When does the finite-range well 1 + r first bind in the s wave? Pointwise and averaged bounds

Take H = −∇² − g v(r) (ħ = 1, mass ½) in the continuum in three dimensions, with v(r) = 1 + r for r < 1 and v = 0 beyond. Bound states with ℓ = 0 appear at g = g₁, g₂, …. Write the radial function at zero energy as f, and bound g₁ by iterating from f₀ = 1 − r/2. Compare the start 1 − r²/3, and the case of ℓ = 1.

Bounds are rounded outwards (lower ones down, upper ones up), and Temple's parameter ρ is rounded down. Errors and gaps come from the printed numbers.

Let h = Gf be the bounded solution of −h″ − 2h′/r = v f on r ≤ 1 with h′(1) = −h(1), which joins on to the radial function 1/r outside. G has a positive kernel and eigenvalues 1/gⱼ, so g₁ lies between the extremes of f/Gf for any positive f (Collatz–Wielandt). Put fₙ₊₁ = Gfₙ.

v f₀ = 1 + r/2 − r²/2
f₁ = 13/24 − r²/6 − r³/24 + r⁴/40
f₀/f₁ has its minimum (1/2)/(43/120) = 60/43 ≈ 1.3953 at r = 1, and has its maximum 1/(13/24) = 24/13 ≈ 1.8462 at r = 0. Indeed f₀ − (60/43)f₁ = (1 − r)²(21 − r − 3r²)/86 ≥ 0.
v f₁ = 13/24 + 13r/24 − r²/6 − 5r³/24 − r⁴/60 + r⁵/40
f₂ = 1859/5040 − 13r²/144 − 13r³/288 + r⁴/120 + r⁵/144 + r⁶/2520 − r⁷/2240
f₁/f₂ has its minimum (43/120)/(557/2240) = 2408/1671 ≈ 1.4411 at r = 1, and has its maximum (13/24)/(1859/5040) = 210/143 ≈ 1.4685 at r = 0. Indeed f₁ − (2408/1671)f₂ = (1 − r)²(6097 + 12194r − 3709r² − 5547r³ + 430r⁴ + 387r⁵)/601560 ≥ 0.
v f₂ = 1859/5040 + 1859r/5040 − 13r²/144 − 13r³/96 − 53r⁴/1440 + 11r⁵/720 + 37r⁶/5040 − r⁷/20160 − r⁸/2240
f₃ = 33001/129600 − 1859r²/30240 − 1859r³/60480 + 13r⁴/2880 + 13r⁵/2880 + 53r⁶/60480 − 11r⁷/40320 − 37r⁸/362880 + r⁹/1814400 + r¹⁰/246400
f₂/f₃ has its minimum (557/2240)/(1716013/9979200) = 2481435/1716013 ≈ 1.4460 at r = 1, and has its maximum (1859/5040)/(33001/129600) = 334620/231007 ≈ 1.4485 at r = 0.

G is symmetric, so aᵢ₊ⱼ = ∫₀¹ r² v fᵢ fⱼ dr depends only on i + j, and each aₖ/aₖ₊₁ is a Rayleigh quotient above g₁.
a₀ = 1/3 − 3/20 + 1/24 = 9/40 = 0.225
a₁ = 13/72 + 13/192 − 7/80 − 1/48 + 1/80 + 1/240 − 1/720 = 149/960 ≈ 0.1552083, a₀/a₁ = 216/149 ≈ 1.449664
a₂ = 203897/1900800 ≈ 0.1072690, a₁/a₂ = 295020/203897 ≈ 1.446907
a₃ ≈ 0.07415020, a₂/a₃ ≈ 1.446645
a₄ ≈ 0.05125755, a₃/a₄ ≈ 1.446620

Temple's inequality needs a number ρ ≤ g₂. Here Tr G = ∫₀¹ r v dr = 5/6 ≈ 0.83333, so g₁ ≤ a₁/a₂ ≤ 1.447 gives g₂ ≥ 1/(5/6 − 1/1.447) ≥ 7.02. With ρ = 7.02, g₁ ≥ (ρaₖ₊₁ − aₖ)/(ρaₖ₊₂ − aₖ₊₁) if the numerator is positive, and k = 0 gives about 0.864563/0.597820. The row for fₙ gives the extremes of fₙ₋₁/fₙ, and then Temple's lower and Rayleigh's upper bound from the unrounded moments up to a₂ₙ, each pair with its relative gap.

iterate | least ratio | greatest | gap/g₁ | Temple | Rayleigh | gap/g₁
f₁ | 1.395 | 1.85 | 31% | 1.44619 | 1.44691 | 0.050%
f₂ | 1.4410 | 1.469 | 1.9% | 1.4466134 | 1.4466201 | 0.00046%
f₃ | 1.44604 | 1.4486 | 0.18% | 1.446617221 | 1.446617285 | 4.4×10⁻⁶%

A validated node count gives 1.446617258 < g₁ < 1.446617259, and g₂ ≈ 14.70. Measured from the middle of that interval, the last step divided the least ratio's error by 9.7 and Rayleigh's by 110. Knowing g₂ ≥ 14.6 would raise Temple's bound at f₂ to 1.446617225, and cut its error from 0.00027% to 2.3×10⁻⁶%.

Starting instead from f₀ = 1 − r²/3:
v f₀ = 1 + r − r²/3 − r³/3
f₁ = 41/60 − r²/6 − r³/12 + r⁴/60 + r⁵/90
f₀/f₁ has an interior minimum just above 1.4448 at r ≈ 0.78, and has its maximum 1/(41/60) = 60/41 ≈ 1.4634 at r = 0.
v f₁ = 41/60 + 41r/60 − r²/6 − r³/4 − r⁴/15 + r⁵/36 + r⁶/90
f₂ = 793/1680 − 41r²/360 − 41r³/720 + r⁴/120 + r⁵/120 + r⁶/630 − r⁷/2016 − r⁸/6480
f₁/f₂ has its minimum (83/180)/(28921/90720) = 41832/28921 ≈ 1.4464 at r = 1, and has its maximum (41/60)/(793/1680) = 1148/793 ≈ 1.4477 at r = 0.
a₀ = 1/3 + 1/4 − 2/15 − 1/9 + 1/63 + 1/72 = 929/2520 ≈ 0.3686508
a₁ = 41/180 + 41/240 − 71/900 − 43/540 − 1/630 + 1/72 + 1/270 − 1/1080 − 1/2970 = 211921/831600 ≈ 0.2548353, a₀/a₁ = 306570/211921 ≈ 1.446624
a₂ ≈ 0.17615935, a₁/a₂ = 99179028/68559247 ≈ 1.446618
So a₁/a₂ gives g₁ ≤ 1.44661782, an error of 0.000039% instead of 0.020%, and f₁/f₂ lies between 1.44642 and 1.4477, a gap of 0.088% instead of 1.9%.

For ℓ = 1, the radial function is r f, −h″ − 4h′/r = v f with h′(1) = −3h(1), and aᵢ₊ⱼ = ∫₀¹ r⁴ v fᵢ fⱼ dr. From f₀ = 1 − 3r/4:
v f₀ = 1 + r/4 − 3r²/4
f₁ = 19/144 − r²/10 − r³/72 + 3r⁴/112
f₀/f₁ has an interior minimum just above 5.564 at r ≈ 0.86, and has its maximum 1/(19/144) = 144/19 ≈ 7.5789 at r = 0.
v f₁ = 19/144 + 19r/144 − r²/10 − 41r³/360 + 13r⁴/1008 + 3r⁵/112
f₂ = 6011/264600 − 19r²/1440 − 19r³/2592 + r⁴/280 + 41r⁵/14400 − 13r⁶/54432 − 3r⁷/7840
f₁/f₂ has its minimum (113/2520)/(4349/544320) = 24408/4349 ≈ 5.6123 at r = 1, and has its maximum (19/144)/(6011/264600) = 69825/12022 ≈ 5.8081 at r = 0.
a₀ = 1/5 − 1/12 − 15/112 + 9/128 = 713/13440 ≈ 0.05305060
a₁ = 19/720 + 19/3456 − 191/6720 − 7/1440 + 991/90720 + 23/13440 − 9/4928 = 587/62370 ≈ 0.009411576, a₀/a₁ = 211761/37568 ≈ 5.636739
a₂ ≈ 0.0016706077, a₁/a₂ ≈ 5.633624
a₃ ≈ 0.00029657451, a₂/a₃ ≈ 5.633012
a₄ ≈ 0.000052650579, a₃/a₄ ≈ 5.632882
Tr G = 5/18 ≈ 0.27778 and g₁ ≤ a₁/a₂ ≤ 5.634 allow ρ = 9.97. Temple's quotient at f₂ is about 0.001286240/0.0002283518, so the moments give 5.63271 ≤ g₁ ≤ 5.632883, while f₁/f₂ lies between 5.612 and 5.81. These gaps are 0.0031% and 3.5% of the node count's g₁ ≈ 5.6328.